Closed walks for free fermions on a graph of eight sites and ten bonds

Each site has one fermion mode, and the number of particles is free. Enclose the lowest eigenvalue E₀ of
  (a) H = (−2c₁†c₂ − 2c₁†c₃ − 2c₂†c₃ − 2c₂†c₄ − 2c₃†c₅ − 2c₃†c₆ − c₄†c₇ − 2c₅†c₆ − 2c₆†c₈ − c₇†c₈ + h.c.) + c₁†c₁ + c₂†c₂ + c₃†c₃ + c₄†c₄ + c₅†c₅ + c₆†c₆ + c₇†c₇ + c₈†c₈
  (b) H = (−c₁†c₂ − c₁†c₃ − 2c₂†c₃ − 3c₂†c₄ − c₃†c₅ − 2c₃†c₆ − c₄†c₇ − c₅†c₆ − 3c₆†c₈ − c₇†c₈ + h.c.) − c₁†c₁ − c₂†c₂ + c₃†c₃ + c₄†c₄ − c₅†c₅ − c₆†c₆ + c₇†c₇ + c₈†c₈
  (c) H = (−c₁†c₂ + c₁†c₃ + c₂†c₃ − c₂†c₄ + c₃†c₅ + c₃†c₆ − c₄†c₇ − c₅†c₆ − c₆†c₈ − c₇†c₈ + h.c.)

Bounds, including intermediate ones, are rounded outwards (lower ones down, upper ones up). Percentages come from the rounded numbers as printed.

(a) Let T be the one-particle matrix. Filling its negative levels gives E₀ = (tr T − S)/2, with S = tr |T|. S is bounded through the traces of powers of T, which are sums over closed walks. Here tr T = 8. Applied to each site's unit vector, T, T² and T³ give
  site 1 (and 5, in another order): (1, −2, −2, 0, 0, 0, 0, 0), (9, 0, 0, 4, 4, 4, 0, 0), (9, −26, −34, 4, −4, −4, −4, −8)
  site 2 (and 6): (−2, 1, −2, −2, 0, 0, 0, 0), (0, 13, 0, −4, 4, 4, 2, 0), (−26, 21, −42, −32, −4, −4, 6, −10)
  site 3: (−2, −2, 1, 0, −2, −2, 0, 0), (0, 0, 17, 4, 0, 0, 0, 4), (−34, −42, 17, 4, −34, −42, −8, 4)
  site 4 (and 8): (0, −2, 0, 1, 0, 0, −1, 0), (4, −4, 4, 6, 0, 0, −2, 1), (4, −32, 4, 16, −8, −10, −9, 3)
  site 7: (0, 0, 0, −1, 0, 0, 1, −1), (0, 2, 0, −2, 0, 2, 3, −2), (−4, 6, −8, −9, −4, 6, 7, −9)
Their squared norms add up to tr T² = 2·9 + 2·13 + 17 + 2·6 + 3 = 76, tr T⁴ = 2·129 + 2·221 + 321 + 2·89 + 25 = 1224 and tr T⁶ = 2·2041 + 2·4073 + 6225 + 2·1566 + 379 = 21964. By Hölder's inequality, √((tr T²)³/tr T⁴) ≤ S ≤ √(n tr T²) for n sites. That is √(76³/1224) ≤ S ≤ √(8·76), or 18.9378 ≤ S ≤ 24.6577.

By the rows' sums of absolute values, every level has a size x between 0 and 9. Sum over the levels a polynomial that is nonnegative there, and whose only odd power is x:
  (x − 3)²(9 − x)(x + 15) = −x⁴ + 162x² − 864x + 1215, so S ≤ (−1224 + 162·76 + 1215·8)/864 = 289/12 ≤ 24.0834
  (x² − 6x + 7)²(x² + 12x + 43) = x⁶ − 51x⁴ + 1191x² − 3024x + 2107, so S ≤ (21964 − 51·1224 + 1191·76 + 2107·8)/3024 = 1394/63 ≤ 22.1270
Finally, E₀ = (8 − S)/2.

Hence −7.0635 ≤ E₀ ≤ −5.4689, a gap of 17% of the upper bound's depth below the spectrum's mean (at 4). Numerically (uncertified) E₀ ≈ −6.8246, so the upper bound has 85% of the slack.

(b) Here tr T = 0. Applied to each site's unit vector, T, T² and T³ give
  site 1 (and 5): (−1, −1, −1, 0, 0, 0, 0, 0), (3, 4, 2, 3, 1, 2, 0, 0), (−9, −20, −14, −9, −5, −7, −3, −6)
  site 2 (and 6): (−1, −1, −2, −3, 0, 0, 0, 0), (4, 15, 1, 0, 2, 4, 3, 0), (−20, −21, −43, −48, −7, −8, 3, −15)
  site 3: (−1, −2, 1, 0, −1, −2, 0, 0), (2, 1, 11, 6, 2, 1, 0, 6), (−14, −43, 3, 3, −14, −43, −12, 3)
  site 4 (and 8): (0, −3, 0, 1, 0, 0, −1, 0), (3, 0, 6, 11, 0, 0, −2, 1), (−9, −48, 3, 13, −6, −15, −14, 3)
  site 7: (0, 0, 0, −1, 0, 0, 1, −1), (0, 3, 0, −2, 0, 3, 3, −2), (−3, 3, −12, −14, −3, 3, 7, −14)
So tr T² = 2·3 + 2·15 + 11 + 2·11 + 3 = 72, tr T⁴ = 2·43 + 2·271 + 203 + 2·171 + 35 = 1208 and tr T⁶ = 2·877 + 2·5341 + 4261 + 2·3029 + 621 = 23376. By Hölder's inequality, √(72³/1208) ≤ S ≤ √(8·72), or 17.5778 ≤ S ≤ 24.

Now x ≤ 7:
  (2x − 5)²(7 − x)(x + 12) = −4x⁴ + 411x² − 1805x + 2100, so S ≤ (−4·1208 + 411·72 + 2100·8)/1805 = 8312/361 ≤ 23.0250
  (x² − 6x + 7)²(x² + 12x + 43) = x⁶ − 51x⁴ + 1191x² − 3024x + 2107, so S ≤ (23376 − 51·1208 + 1191·72 + 2107·8)/3024 = 8047/378 ≤ 21.2884
Finally, E₀ = −S/2.

Hence −10.6442 ≤ E₀ ≤ −8.7889, a gap of 21% of the upper bound's depth below the spectrum's mean (at 0). Numerically E₀ ≈ −10.2425, so the upper bound has 78% of the slack.

(c) Here tr T = 0. Applied to each site's unit vector, T, T² and T³ give
  site 1 (and 5): (0, −1, 1, 0, 0, 0, 0, 0), (2, 1, −1, 1, 1, 1, 0, 0), (−2, −4, 5, −1, −2, −2, −1, −1)
  site 2 (and 6): (−1, 0, 1, −1, 0, 0, 0, 0), (1, 3, −1, 0, 1, 1, 1, 0), (−4, −2, 6, −4, −2, −2, 0, −2)
  site 3: (1, 1, 0, 0, 1, 1, 0, 0), (−1, −1, 4, −1, −1, −1, 0, −1), (5, 6, −4, 1, 5, 6, 2, 1)
  site 4 (and 8): (0, −1, 0, 0, 0, 0, −1, 0), (1, 0, −1, 2, 0, 0, 0, 1), (−1, −4, 1, 0, −1, −2, −3, 0)
  site 7: (0, 0, 0, −1, 0, 0, 0, −1), (0, 1, 0, 0, 0, 1, 2, 0), (−1, 0, 2, −3, −1, 0, 0, −3)
So tr T² = 2·2 + 2·3 + 4 + 2·2 + 2 = 20, tr T⁴ = 2·9 + 2·14 + 22 + 2·7 + 6 = 88 and tr T⁶ = 2·56 + 2·84 + 144 + 2·32 + 24 = 512. By Hölder's inequality, √(20³/88) ≤ S ≤ √(8·20), or 9.5346 ≤ S ≤ 12.6492.

Now x ≤ 4:
  (2x − 3)²(4 − x)(x + 7) = −4x⁴ + 139x² − 363x + 252, so S ≤ (−4·88 + 139·20 + 252·8)/363 = 404/33 ≤ 12.2425
  (2x² − 7x + 5)²(4x² + 28x + 59) = 16x⁶ − 272x⁴ + 2211x² − 3430x + 1475, so S ≤ (16·512 − 272·88 + 2211·20 + 1475·8)/3430 ≤ 11.7423
  x(x − 2)²(4 − x)(x² + 8x + 18) = −x⁶ + 26x⁴ − 232x² + 288x, so S ≥ (512 − 26·88 + 232·20)/288 = 179/18 ≥ 9.9444
Finally, E₀ = −S/2.

Hence −5.8712 ≤ E₀ ≤ −4.9722, a gap of 18% of the upper bound's depth below the spectrum's mean (at 0). Numerically E₀ ≈ −5.5605, so the upper bound has 65% of the slack.